Delsarte–Yudin and Cohn–Woo three-point bounds for 12 axes on ℝP⁴ with the image-screened repulsion 1/r − 1/√(r² + 0.25)

N = 12 undirected axes in ℝ⁵ act as classical particles. Two at an angle θ have the distance r = sin θ. The energy E sums 1/r − 1/√(r² + 0.25) over all 66 pairs, and E₀ is its minimum.

Bounds are rounded outwards (lower ones down, upper ones up). The percentages that pairs and triples leave or close come from the printed bounds, and shares of the slack are rounded so that they add up.

Write 1/r − 1/√(r² + 0.25) as f(t), with t = cos²θ. The zonal polynomials of ℝP⁴ are P₁ = (5t − 1)/4, P₂ = (21t² − 14t + 1)/8, P₃ = (429t³ − 495t² + 135t − 5)/64, P₄ = (2431t⁴ − 4004t³ + 2002t² − 308t + 7)/128, … By the addition theorem, each structure factor S_k = 1 + (1/6) Σ_pairs P_k(t) is a sum of squares. For h = Σ c_k P_k,
E = 72 c₀ − 6 h(1) + Σ_pairs (f − h) + 6 Σ_(k≥1) c_k S_k,
so E₀ ≥ 72 c₀ − 6 h(1) if h ≤ f and c₁, c₂, … ≥ 0.

Where should h touch f? The uniform moments are ⟨t^j⟩ = 1/5, 3/35, … If S₁ to S_m vanished, a particle's 11 partners would have Σ t^j = 12⟨t^j⟩ − 1 = 7/5, 1/35, … up to j = m. Rule m, the Gauss or Radau quadrature for these sums, puts w partners at each root t of a polynomial. As f's derivatives are nonnegative, its Hermite interpolant there is an h ≤ f. Each has c_k ≥ 0, and proves E₀ ≥ 6 Σ w f. The last column is the rule's own 1 + Σ w P_(m+1)(t), which no real configuration can make negative. All entries are calculated from the unrounded t and w.
m | polynomial | t (w) | f(t) | lower bound | S_(m+1)
1 | 55t − 7 | 0.127 (11) | 0.1267 | 8.3604 | 0.39
At m = 2 the rule needs w = −58 at t = 0. Rule 1 has S₃ = 1.9, S₄ = 0.37, S₅ = 1.3, S₆ = 1.1, S₇ = 0.74, and nothing negative up to k = 12, so by duality those degrees add nothing.

The tangent at t = 0.13 is, to 6 decimals,
h = 0.127201 + 0.194321(t − 0.13)
= 0.10194 + 0.194321t
= 0.140804 + 0.155457 P₁.
Here f − h = (t − 0.13)² f⁽²⁾(ξ)/2 ≥ 0, h(1) = 0.296261 and E₀ ≥ 8.360.

Rule 1 needs equiangular axes with Σ_z (x·z)(z·y) = (12/5) x·y. Among the 10 triangles on a pair, positive minus negative products of cosines would number (2/5)/√t = 1.1212, so 5.5606 would be positive, which isn't an integer. About one particle, each of its partners would see others at azimuthal cosines 0.263 (×5.561), −0.555 (×4.439), so (from the unrounded values) their structure factors on S³ would start 0, 0, 0.69, 0.23, 2.29, 1.67, −0.28, first negative at k = 7.

For three distinct particles x, y, z let u = x·y, v = x·z, p = y·z − uv and q = (1 − u²)(1 − v²). The zonal polynomials of the azimuths about x become Q₀ = 1, Q₁ = p, Q₂ = (4p² − q)/3, Q₃ = 2p³ − pq, Q₄ = (16p⁴ − 12p²q + q²)/5, Q₅ = (16p⁵ − 16p³q + 3pq²)/3, … Averaged over triples, for i, j of the parity of k, M_k[i, j] = 10⟨u^i v^j Q_k⟩ + ⟨u^(i+j) (1 − u²)^k⟩ is positive semidefinite, by the same addition theorem, and the Gram determinant requires q ≥ p². A semidefinite program adds this up to total degree D, and interval arithmetic verifies its bound.
D | moments | nearest shells t (w) with w > 0.06, uncertified | lower bound | seconds
8 | 14 | 0.13 (11) | no gain | 0.2
12 | 33 | 0.13 (11) | no gain | 0.5
16 | 63 | 0.001 (0.5), 0.02 (0.3), 0.14 (10), 0.17 (0.2) | 8.3758 | 1.7
20 | 107 | 0.01 (0.8), 0.14 (10.2) | 8.3759 | 7.5

The best of 1000 numerical descents has, numerically, the same distances around every particle. Its pairs lie at t = 0.049 (×18), 0.142 (×12), 0.162 (×36), where f = 0.1129, 0.1295, 0.1337 (at the unrounded t). Its verified energy gives 8.3759 ≤ E₀ ≤ 8.4001. Random positions average 11.902, so the correlation energy (the amount that the upper bound saves) is 3.502. Pairs alone leave 1.1% of the correlation energy. Triples close 0% of that at D = 8, 0% at D = 12, 38.8% at D = 16 and 39.0% at D = 20, leaving 0.69%.

At D = 16 the gain over pairs (uncertified) falls to 55% without M₁ and 73% without M₂. It stays above 95% without any one of q ≥ p², M₀, M₃, M₄ and M₅. These tests don't cover the other constraints. At D = 20, S₁ to S₃ are 0, 0.42, 1.8 in the relaxed optimum (where 0 means under 10⁻⁴) and 0.0031, 0.46, 1.7 in the trial. On the trial, the certificate's slack comes from penalized triangles (35%), M₇ (32%), M₁ (23%), M₂ (7%) and smaller terms (3%). No pair's slack can exceed the gap, so interval bounds on it show that a ground state has every r in [0.26, 0.38] or [0.5, 1].